Bottom of the lowest band, from local energies, in a tetragonal lattice with space group P422

A particle in the infinite continuum has H = −∇² + V, where

V = −2 C₁ − C₂ + 0.8 C₃
C₁ = cos z
C₂ = cos x cos z + cos y cos z
C₃ = sin 2x sin y sin z − sin x sin 2y sin z

The coordinates are the phases bᵢ·r of the cell's reciprocal basis, so ∇² = ∂x² + ∂y² + 0.75∂z², with energies in units of ħ²b₁²/2m. Reciprocal vectors G = (h, j, l) have integer entries, and |G|² = h² + j² + 0.75l². Bound the least energy E₀, which is measured from V's mean.

Bounds are rounded outwards (lower ones down, upper ones up). Percentages come from the printed numbers.

Term by term V ≥ −(2×1 + 1×2 + 0.8×2) = −5.6, and subdividing the cell proves V ≥ v = −4.01. To improve on E₀ ≥ −4.01, write H = (∇ + ∇S)†·(∇ + ∇S) + ε, with S real and periodic. Here ε = V + ∇²S − |∇S|² is the local energy of exp(−S). The first term is nonnegative and annihilates exp(−S), so min ε ≤ E₀ ≤ max ε (Barta).

Build S from C₁, C₂ and C₃. Each symmetrized wave C below has −∇²C = tC, so its coefficient in ∇Cᵢ·∇Cⱼ is that in CᵢCⱼ times (tᵢ + tⱼ − t)/2.

wave | t | size at most
C₁ | 0.75 | 1
C₂ | 1.75 | 2
C₃ | 5.75 | 2
C₄ = cos x + cos y | 1 | 2
C₅ = cos x cos y | 2 | 1
C₆ = cos 2z | 3 | 1
C₇ = cos 2x + cos 2y | 4 | 2
C₈ = cos x cos 2z + cos y cos 2z | 4 | 2
C₉ = cos x cos y cos 2z | 5 | 1
C₁₀ = cos 2x cos 2z + cos 2y cos 2z | 7 | 2
C₁₁ = sin 2x sin y sin 2z − sin x sin 2y sin 2z | 8 | 2
C₁₂ = cos 3x cos y + cos x cos 3y | 10 | 2
C₁₃ = cos 3x cos y cos 2z + cos x cos 3y cos 2z | 13 | 2
C₁₄ = sin 3x sin y sin 2z − sin x sin 3y sin 2z | 13 | 2
C₁₅ = cos 4x + cos 4y | 16 | 2
C₁₆ = cos 3x cos 3y | 18 | 1
C₁₇ = cos 4x cos 2z + cos 4y cos 2z | 19 | 2
C₁₈ = cos 4x cos 2y + cos 2x cos 4y | 20 | 2
C₁₉ = cos 3x cos 3y cos 2z | 21 | 1
C₂₀ = cos 4x cos 2y cos 2z + cos 2x cos 4y cos 2z | 23 | 2

C₁² = 1/2 + (1/2) C₆, so |∇C₁|² = 3/8 − (3/8) C₆
C₁C₂ = (1/2) C₄ + (1/2) C₈, so ∇C₁·∇C₂ = (3/8) C₄ − (3/8) C₈
C₁C₃ = (1/2) C₁₁, so ∇C₁·∇C₃ = −(3/8) C₁₁
C₂² = 1/2 + C₅ + (1/2) C₆ + (1/4) C₇ + C₉ + (1/4) C₁₀, so |∇C₂|² = 7/8 + (3/4) C₅ + (1/8) C₆ − (1/16) C₇ − (3/4) C₉ − (7/16) C₁₀
C₂C₃ = (1/4) C₁₄, so ∇C₂·∇C₃ = −(11/16) C₁₄
C₃² = 1/4 − (1/4) C₅ − (1/4) C₆ − (1/8) C₇ + (1/4) C₉ + (1/8) C₁₀ + (1/4) C₁₂ − (1/4) C₁₃ − (1/8) C₁₅ − (1/4) C₁₆ + (1/8) C₁₇ + (1/8) C₁₈ + (1/4) C₁₉ − (1/8) C₂₀, so |∇C₃|² = 23/16 − (19/16) C₅ − (17/16) C₆ − (15/32) C₇ + (13/16) C₉ + (9/32) C₁₀ + (3/16) C₁₂ + (3/16) C₁₃ + (9/32) C₁₅ + (13/16) C₁₆ − (15/32) C₁₇ − (17/32) C₁₈ − (19/16) C₁₉ + (23/32) C₂₀

For S = s₁C₁ + s₂C₂ + s₃C₃, ε has mean −0.375 s₁² − 0.875 s₂² − 1.4375 s₃², and its terms include C₁ times −2 − 0.75 s₁, C₂ times −1 − 1.75 s₂ and C₃ times 0.8 − 5.75 s₃.

The coefficients −8/3, −4/7 and 16/115 would make ∇²S cancel V. Tuned for a term-by-term estimate, S = −0.45 C₂ + 0.14 C₃ gives
ε = −0.2053625 − 2 C₁ − 0.2125 C₂ − 0.005 C₃ − 0.1286 C₅ − 0.0044875 C₆ + 0.02184375 C₇ + 0.13595 C₉ + 0.08308125 C₁₀ − 0.003675 C₁₂ − 0.003675 C₁₃ − 0.086625 C₁₄ − 0.0055125 C₁₅ − 0.015925 C₁₆ + 0.0091875 C₁₇ + 0.0104125 C₁₈ + 0.023275 C₁₉ − 0.0140875 C₂₀.
The waves add up to at most 3.220 in size, so E₀ ≥ −3.43.

Tuned for the true minimum, S = −0.47 C₁ − 0.47 C₂ + 0.099 C₃ gives
ε = −0.2902139375 − 1.6475 C₁ − 0.1775 C₂ + 0.23075 C₃ − 0.165675 C₄ − 0.1540363125 C₅ + 0.0656385625 C₆ + 0.01840046875 C₇ + 0.165675 C₈ + 0.1577116875 C₉ + 0.09388721875 C₁₀ − 0.0348975 C₁₁ − 0.0018376875 C₁₂ − 0.0018376875 C₁₃ − 0.06397875 C₁₄ − 0.00275653125 C₁₅ − 0.0079633125 C₁₆ + 0.00459421875 C₁₇ + 0.00520678125 C₁₈ + 0.0116386875 C₁₉ − 0.00704446875 C₂₀.
At (π/2, π/2, 0), ε ≈ −2.09, and subdivision proves −2.17 ≤ ε ≤ 2.1 everywhere.

Since min ε is concave in S, it can be maximized numerically, and then proved by subdivision. The listed waves join S in order of their terms' sizes in the last ε above. The shortfall is measured from the upper end of −1.7275 ≤ E₀ ≤ −1.7274, which Ritz's method and a Schur complement give in 463 fully symmetric functions (the ground state is positive, so it has that symmetry).

waves in S | rounded coefficients of C₁, C₂, C₃ | E₀ ≥ | relative shortfall | time
C₁, C₂ and C₃ | −0.47, −0.47, 0.100 | −2.17 | 26% | 0.1 s
+ C₄, C₈ | −1.2, −0.36, 0.09 | −1.92 | 11% | 1.5 s
+ C₅, C₉, C₁₀ | −0.96, −0.48, 0.085 | −1.90 | 10% | 3.0 s
+ C₆, C₇, C₁₁, C₁₄, C₂₀ | −1.4, −0.26, 0.10 | −1.795 | 3.9% | 0.9 s
+ C₁₂, C₁₃, C₁₅, C₁₆, C₁₇, C₁₈, C₁₉ | −1.3, −0.27, 0.11 | −1.782 | 3.2% | 1.0 s
+ 20 more from the previous row's ε | −1.5, −0.29, 0.13 | −1.741 | 0.79% | 1.8 s

The dual of the first row minimizes the energy over densities subject only to the uncertainty relation ⟨−∇²⟩ ≥ (9/64) ⟨C₁⟩²/⟨3/8 − (3/8) C₆⟩ and those for other mixtures of C₁, C₂ and C₃. These means are uncertified:

mean of | relaxed density | ground state
C₁ | 0.83 | 0.82
C₂ | 1.1 | 0.9
C₃ | 0 | −0.018
−∇² | 0.60 | 0.85

Second-order perturbation theory gives −2²×(1/2)/0.75 − 1²×(1/2)/1.75 − 0.8²×(1/4)/5.75 ≈ −2.980, which is provably too low, by about 73% of |E₀|.